Free energy of the Blume–Capel model on a three-dimensional net with coordination 3, 6 and 7

The infinite net has sites A, B and C in each cell (x,y,z). The bonds are A–A(0,0,1), A–B, A–B(−1,0,0), A–B(0,−1,0), A–C(0,0,−1), B–B(0,0,1), B–C, B–C(1,0,0) and their translates, where a bare letter means cell 0. Each site has a spin σ = +1, 0 or −1. The Boltzmann weight has a factor (2/3)^(σᵢσⱼ) for each bond and (1/5)^(σᵢ²) for each site. Z sums these weights on a box of N sites with free boundaries. Bound p = lim (ln Z)/N, which is −βf per site.

Bounds are rounded outwards (lower ones down, upper ones up). Gaps and percentages come from the printed numbers.

Give the states +, 0, − independent probabilities (1/7, 5/7, 1/7) on every site. By Gibbs–Bogoliubov, p is at least any state's entropy plus its mean log weight, here 0.7963 + (2/7) ln(1/5), so p ≥ 0.3364.

Order the sites by z, then y, then x, then letter, and write the weight as a product of one factor W per site, which depends on that site and on a few earlier ones, its shield. Summing over the last site turns its W into a number R(shield), and so on backwards, so each site multiplies Z by between min R and max R. Moving a positive factor from some sites in one W to their translates in another leaves p unchanged, and can make R more even. Each site is numbered 0, and its shield 1, 2, … is the first k of its list, but always includes those before the semicolon, with which it interacts.
A: B(−1,0,0), B(0,−1,0), C(0,0,−1), A(0,0,−1); B(0,0,−1), B(1,−1,0), A(1,0,−1), C(1,0,−1)
B: A, B(0,0,−1); B(1,−1,0), B(−1,0,0), A(1,0,−1), C(1,0,−1), A(0,1,−1), C(0,1,−1)
C: B, B(−1,0,0); A, B(0,−1,0), A(−1,0,0), C(−1,0,0), A(1,−1,0), C(1,−1,0)
Shield states are listed up to reversing all spins.

With nothing moved, only the sites that interact with site 0 matter.
A: W = (2/3)^(σ₀σ₁ + σ₀σ₂ + σ₀σ₃ + σ₀σ₄) · (1/5)^(σ₀²). The 41 sums run from R(++−−) = 2×0.200 + 1 = 1.400 to R(++++) = 0.0395 + 1 + 1.0125 = 2.052.
B: W = (2/3)^(σ₀σ₁ + σ₀σ₂) · (1/5)^(σ₀²), so R(++) = 4/45 + 1 + 9/20 = 277/180, R(+0) = R(0+) = 2/15 + 1 + 3/10 = 43/30, R(+−) = R(00) = 2×1/5 + 1 = 7/5.
C: W = (2/3)^(σ₀σ₁ + σ₀σ₂) · (1/5)^(σ₀²), so R(++) = 4/45 + 1 + 9/20 = 277/180, R(+0) = R(0+) = 2/15 + 1 + 3/10 = 43/30, R(+−) = R(00) = 2×1/5 + 1 = 7/5.
Hence, rounding outwards, 1.400 × 7/5 × 7/5 ≤ e^(3p) ≤ 2.053 × 277/180 × 277/180, and 0.336 ≤ p ≤ 0.528.

At k = 4, move factors from 2 of C to 0 of B and 1,2 of C to 0,4 of B.
A: W = (2/3)^(σ₀σ₁ + σ₀σ₂ + σ₀σ₃ + σ₀σ₄) · (1/5)^(σ₀²). The 41 sums run from R(++−−) = 2×0.200 + 1 = 1.400 to R(++++) = 0.0395 + 1 + 1.0125 = 2.052.
B: W = (2/3)^(σ₀σ₁ + σ₀σ₂) · (1/5)^(σ₀²) · (24/23)^(σ₀²) · (15/14)^(σ₀σ₄). The 41 sums run from R(+−+0) = 2×0.2087 + 1 ≈ 1.417 to R(+++−) = 0.087 + 1 + 0.503 = 1.590.
C: W = (2/3)^(σ₀σ₁ + σ₀σ₂) · (1/5)^(σ₀²) · (23/24)^(σ₂²) · (14/15)^(σ₁σ₂). The 41 sums run from R(0+++) = 0.128 + 0.958 + 0.288 = 1.374 to R(+−++) = 2×0.2054 + 1.0268 ≈ 1.438.
Hence, rounding outwards, 1.400 × 1.417 × 1.373 ≤ e^(3p) ≤ 2.053 × 1.590 × 1.438, and 0.334 ≤ p ≤ 0.516.

Next, arbitrary moved factors are optimized for each side separately, the lower one by a local search. The upper bound is then the Markov entropy decomposition, which replaces the entropy per site by that of a site given its shield. Gaps are relative to Δ = p − 0.0257, the gain over uniformly random states, which is 0.332 at the midpoint of the best bounds.
k | shield states | p ≥ | p ≤ | gap/Δ | time
2 | 51 | 0.336 | 0.403 | 20% | 0.3 s
3 | 69 | 0.336 | 0.383 | 14% | 0.3 s
4 | 123 | 0.341 | 0.378 | 11% | 0.4 s
5 | 366 | 0.345 | 0.371 | 7.8% | 0.5 s
6 | 1,095 | 0.348 | 0.367 | 5.7% | 1 s
7 | 3,282 | 0.349 | 0.365 | 4.8% | 4 s
8 | 9,843 | 0.3539 | 0.3608 | 2.1% | 19 s

Adding C(1,0,−1) for A, C(0,1,−1) for B and C(1,−1,0) for C at k = 8 divides the gap by 2.3, while adding A(1,0,−1) for A, A(0,1,−1) for B and A(1,−1,0) for C at k = 7 removes 16% of it. The table's lower bounds first beat the product state's at k = 4. The Bethe approximation, 0.3562, is not excluded by the bounds. At k = 5, the upper bound is 0.528 with nothing moved, 0.403 with one-site factors and 0.371 with pairs, as with all factors.

The local distribution that attains the k = 8 upper bound has, uncertified, ⟨σᵢσⱼ⟩ = −0.058 and ⟨σᵢ²⟩ = 0.326, against 0 and 0.286 in the product state. With the weight (1/5)^(σᵢ²) changed to w^(σᵢ²), w = 4/25 gives p ≤ 0.2943 and w = 1/4 gives p ≤ 0.4405. As p is convex in ln w, with slope ⟨σᵢ²⟩, chords to p ≥ 0.3539 prove 0.26 ≤ ⟨σᵢ²⟩ ≤ 0.39, averaged over sites.